A particle in a wavy disc with the harmonics 1, 2 and 6

A hard wall follows (0.6ρ cos t, ρ sin t), with ρ = 1 + 0.15 cos t + 0.15 cos 2t − 0.02 cos 6t. Bound the lowest eigenvalue λ of the continuum −∇² inside.

Bounds, including those on the sums u and v, are rounded outwards (lower ones down, upper ones up). Percentages come from the printed bounds.

The area is 0.61362π, so Faber–Krahn gives λ ≥ 9.424. In polar coordinates, these two sums solve −∇²ψ = k²ψ exactly, for k = 3.08 and 3.15:

u = J₀(3.08r) + 0.36 J₁(3.08r) cos θ − 0.36 J₂(3.08r) cos 2θ − 0.13 J₃(3.08r) cos 3θ − 0.51 J₄(3.08r) cos 4θ + 0.97 J₅(3.08r) cos 5θ − 3.5 J₆(3.08r) cos 6θ
v = J₀(3.15r) + 0.36 J₁(3.15r) cos θ − 0.29 J₂(3.15r) cos 2θ − 0.11 J₃(3.15r) cos 3θ − 0.62 J₄(3.15r) cos 4θ + 0.98 J₅(3.15r) cos 5θ − 2.7 J₆(3.15r) cos 6θ

Along the part of the wall that symmetry doesn't repeat, with each term rounded to four decimals and left out if that gives zero:

t | r, θ | u on the wall | v on the wall
0° | 0.768, 0.0° | 0.0206 + 0.1899 − 0.1531 − 0.0249 − 0.0312 + 0.0148 − 0.0109 = 0.0052 | −0.0074 + 0.1858 − 0.1259 − 0.0222 − 0.0410 + 0.0165 − 0.0095 = −0.0037
15° | 0.809, 24.1° | −0.0445 + 0.1640 − 0.1069 − 0.0086 + 0.0041 − 0.0094 + 0.0118 = 0.0105 | −0.0723 + 0.1593 − 0.0876 − 0.0076 + 0.0053 − 0.0105 + 0.0103 = −0.0031
30° | 0.883, 43.9° | −0.1515 + 0.1129 − 0.0065 + 0.0223 + 0.0495 − 0.0212 + 0.0027 = 0.0082 | −0.1778 + 0.1078 − 0.0053 + 0.0197 + 0.0646 − 0.0236 + 0.0024 = −0.0122
45° | 0.912, 59.0° | −0.1888 + 0.0753 + 0.0810 + 0.0356 + 0.0306 + 0.0134 − 0.0279 = 0.0192 | −0.2141 + 0.0713 + 0.0658 + 0.0314 + 0.0399 + 0.0149 − 0.0243 = −0.0151
60° | 0.898, 70.9° | −0.1711 + 0.0496 + 0.1344 + 0.0292 − 0.0123 + 0.0294 − 0.0107 = 0.0485 | −0.1969 + 0.0471 + 0.1093 + 0.0258 − 0.0160 + 0.0327 − 0.0094 = −0.0074
75° | 0.889, 80.9° | −0.1594 + 0.0245 + 0.1617 + 0.0156 − 0.0407 + 0.0202 + 0.0141 = 0.0360 | −0.1855 + 0.0234 + 0.1316 + 0.0138 − 0.0532 + 0.0225 + 0.0123 = −0.0351
90° | 0.870, 90.0° | −0.1334 + 0.1683 − 0.0473 + 0.0217 = 0.0093 | −0.1601 + 0.1372 − 0.0618 + 0.0189 = −0.0658
105° | 0.813, 99.1° | −0.0508 − 0.0283 + 0.1527 − 0.0130 − 0.0304 − 0.0136 + 0.0086 = 0.0252 | −0.0786 − 0.0275 + 0.1251 − 0.0115 − 0.0399 − 0.0152 + 0.0075 = −0.0401
120° | 0.761, 109.1° | 0.0325 − 0.0627 + 0.1192 − 0.0205 − 0.0071 − 0.0141 − 0.0043 = 0.0430 | 0.0045 − 0.0614 + 0.0981 − 0.0183 − 0.0093 − 0.0157 − 0.0038 = −0.0059
135° | 0.737, 121.0° | 0.0716 − 0.1009 + 0.0692 − 0.0227 + 0.0151 − 0.0052 − 0.0086 = 0.0185 | 0.0437 − 0.0992 + 0.0570 − 0.0202 + 0.0198 − 0.0058 − 0.0075 = −0.0122
150° | 0.696, 136.1° | 0.1420 − 0.1462 − 0.0053 − 0.0132 + 0.0221 + 0.0073 + 0.0007 = 0.0074 | 0.1147 − 0.1445 − 0.0044 − 0.0118 + 0.0291 + 0.0081 + 0.0006 = −0.0082
165° | 0.625, 155.9° | 0.2669 − 0.1908 − 0.0807 + 0.0047 + 0.0016 + 0.0029 + 0.0028 = 0.0074 | 0.2416 − 0.1902 − 0.0670 + 0.0042 + 0.0022 + 0.0032 + 0.0024 = −0.0036
180° | 0.588, 180.0° | 0.3336 − 0.2094 − 0.1112 + 0.0130 − 0.0121 − 0.0043 − 0.0024 = 0.0072 | 0.3096 − 0.2095 − 0.0924 + 0.0117 − 0.0160 − 0.0048 − 0.0021 = −0.0035

A fine grid with a bound on the second derivative proves u ≥ 0.0050 and v ≤ −0.0029 on the whole wall. As v(0) = 1, a nodal domain of v lies inside, so λ ≤ 3.15² = 9.9225. If u were negative somewhere inside, that nodal domain would have the level 3.08², and so by Faber–Krahn an area of at least 0.6096π. For r ≤ 0.1, |Jₘ(x)| ≤ (x/2)ᵐ/m! gives u ≥ J₀(0.308) − 0.060 > 0. The remaining area 0.60362π is too small. So u is positive, and by Barta λ ≥ 3.08² = 9.4864. Linear programs for the coefficients, which must leave a margin for the gaps in the grid, give:

highest order | lower | upper | gap/upper | time
0 | 6.9 | 16.8 | 59% | 0.2 s
1 | 7.6 | 12.4 | 39% | 0.5 s
2 | 8.9 | 10.6 | 16% | 0.4 s
4 | 9.48 | 9.98 | 5.0% | 0.4 s
7 | 9.62 | 9.83 | 2.1% | 0.5 s
11 | 9.704 | 9.760 | 0.57% | 1.1 s
17 | 9.723 | 9.742 | 0.20% | 1.3 s

The best lower bound, 9.723, beats Faber–Krahn by 3.2%.